The one-dimensional soft-Coulomb model of He–H–H

Four electrons on a continuous line repel by w(r) = 1/√(r² + 1), in atomic units. Fixed nuclei of charges 2, 1 and 1 at x = −1.5, 0 and 1.5 attract each with v(x) = −2/√((x + 1.5)² + 1) − 1/√(x² + 1) − 1/√((x − 1.5)² + 1). E is the lowest singlet. Nuclear repulsion is not included.

Bounds, including those on v, orbital energies and Onsager's cost, are rounded outwards (lower ones down, upper ones up). Gaps and the percentage recovered come from the printed numbers.

Cutting the line at ±13 with Neumann conditions can only lower E, and v ≥ −0.319 outside. With one, two, three or four electrons out there, their repulsion dropped and the rest bounded as below, the energy is at least −5.352 − 0.319 = −5.671, −4.370 − 2 × 0.319 = −5.008, −2.531 − 3 × 0.319 = −3.488 or −4 × 0.319 = −1.276. So a lower bound for |x| < 13 holds on the whole line, up to −5.671.

At the nuclei, v(−1.5) = −2 − 1/√3.25 − 1/√10 = −2.871, v(0) = −2/√3.25 − 1 − 1/√3.25 = −2.664 and v(1.5) = −2/√10 − 1/√3.25 − 1 = −2.187. Inside the cuts, orbitals 1 to 4 have energies of at least −2.531, −1.952, −1.417, −1.005. Dropping w gives E ≥ −2 × 2.531 − 2 × 1.952 = −8.966.

Onsager: w is positive definite, so the four electrons with countercharges 1.5, 0.8 and 0.9 at −1.5, 0 and 1.5 have energy ≥ 0, self-terms included. In place of their repulsion, v becomes −0.5/√((x + 1.5)² + 1) − 0.2/√(x² + 1) − 0.1/√((x − 1.5)² + 1), at a cost of ½(4 + 1.5² + 0.8² + 0.9²)w(0) + 1.92w(1.5) + 1.35w(3) ≤ 5.342. The new levels inside the cuts give E ≥ −2 × 0.459 − 2 × 0.214 − 5.342 = −6.688, recovering 72% of w's effect (about 3.15).

A preliminary trial state gives E ≤ −5.8. Bazley's inequality w ≥ P[P(w + c)⁻¹P]⁻¹P − c holds for any projection P and shift c > 0. If P keeps the orbital products with energy under the cutoff −5.8 + 6c, all others stay at or above −5.8, and a finite matrix gives the bound. Projected singly, the pairs in the orbitals (1,1,2,2), even or odd under exchange, would trade means for harmonic means:
pair | number | ⟨w⟩ | 1/⟨1/(w + 0.1)⟩ − 0.1
(1,1) even | 1 | 0.730 | 0.666
(1,2) odd | 3 | 0.581 − 0.117 ≈ 0.464 | 0.423
(1,2) even | 1 | 0.581 + 0.117 ≈ 0.698 | 0.622
(2,2) even | 1 | 0.582 | 0.473
First order is about −8.966 + 0.730 + 3 × 0.464 + 0.698 + 0.582 ≈ −5.564. The cutoff −5.2 keeps 227 singlets and gives −5.823. The best trial state's main configurations in the first eight orbitals have these uncertified weights.
orbitals | energy | in that matrix's lowest state | in the best trial state
(1,1,2,2) | −2 × 2.531 − 2 × 1.952 = −8.966 | 0.7226 | 0.7178
(1,1,2,4) | −2 × 2.531 − 1.952 − 1.005 = −8.019 | 0.1588 | 0.1612
(1,2,2,3) | −2.531 − 2 × 1.952 − 1.417 = −7.852 | 0.0624 | 0.0630
(1,1,2,3) | −2 × 2.531 − 1.952 − 1.417 = −8.431 | 0.0281 | 0.0282
(1,1,3,3) | −2 × 2.531 − 2 × 1.417 = −7.896 | 0.0135 | 0.0138
(1,2,3,4) | −2.531 − 1.952 − 1.417 − 1.005 = −6.905 | 0.0023 | 0.0025
(1,1,4,4) | −2 × 2.531 − 2 × 1.005 = −7.072 | 0.0021 | 0.0022
all others | – | 0.0102 | 0.0113

Rayleigh–Ritz with walls at ±13 gives upper bounds, and gaps are relative to w's effect, 3.15.
c | cutoff | Neumann states | lower | upper | gap | time
0.1 | −5.2 | 227 | −5.823 | −5.811 | 0.38% | 0.12 s
0.3 | −4 | 746 | −5.8164 | −5.8124 | 0.13% | 0.43 s
So −5.8164 ≤ E ≤ −5.8124. The trial state has ⟨Σw⟩ ≈ 2.87 and largest natural occupations 1.990, 1.950, 0.047, 0.010, with 1.778, 0.957 and 1.265 electrons nearest to x = −1.5, 0 and 1.5.

Moving the three nuclei gives:
spacings | nuclear repulsion | that plus E
0.5, 0.5 | 3w(0.5) + 2w(1) = 4.0975 | [−2.5141, −2.5082]
1, 1 | 3w(1) + 2w(2) = 3.0157 | [−3.2121, −3.2073]
1.5, 1.5 | 3w(1.5) + 2w(3) = 2.29656 | [−3.5199, −3.5158]
2, 2 | 3w(2) + 2w(4) = 1.8267 | [−3.6197, −3.6140]
3, 3 | 3w(3) + 2w(6) = 1.2775 | [−3.6135, −3.6067]
So along this path the total has a local minimum between (1.5, 1.5) and (3, 3).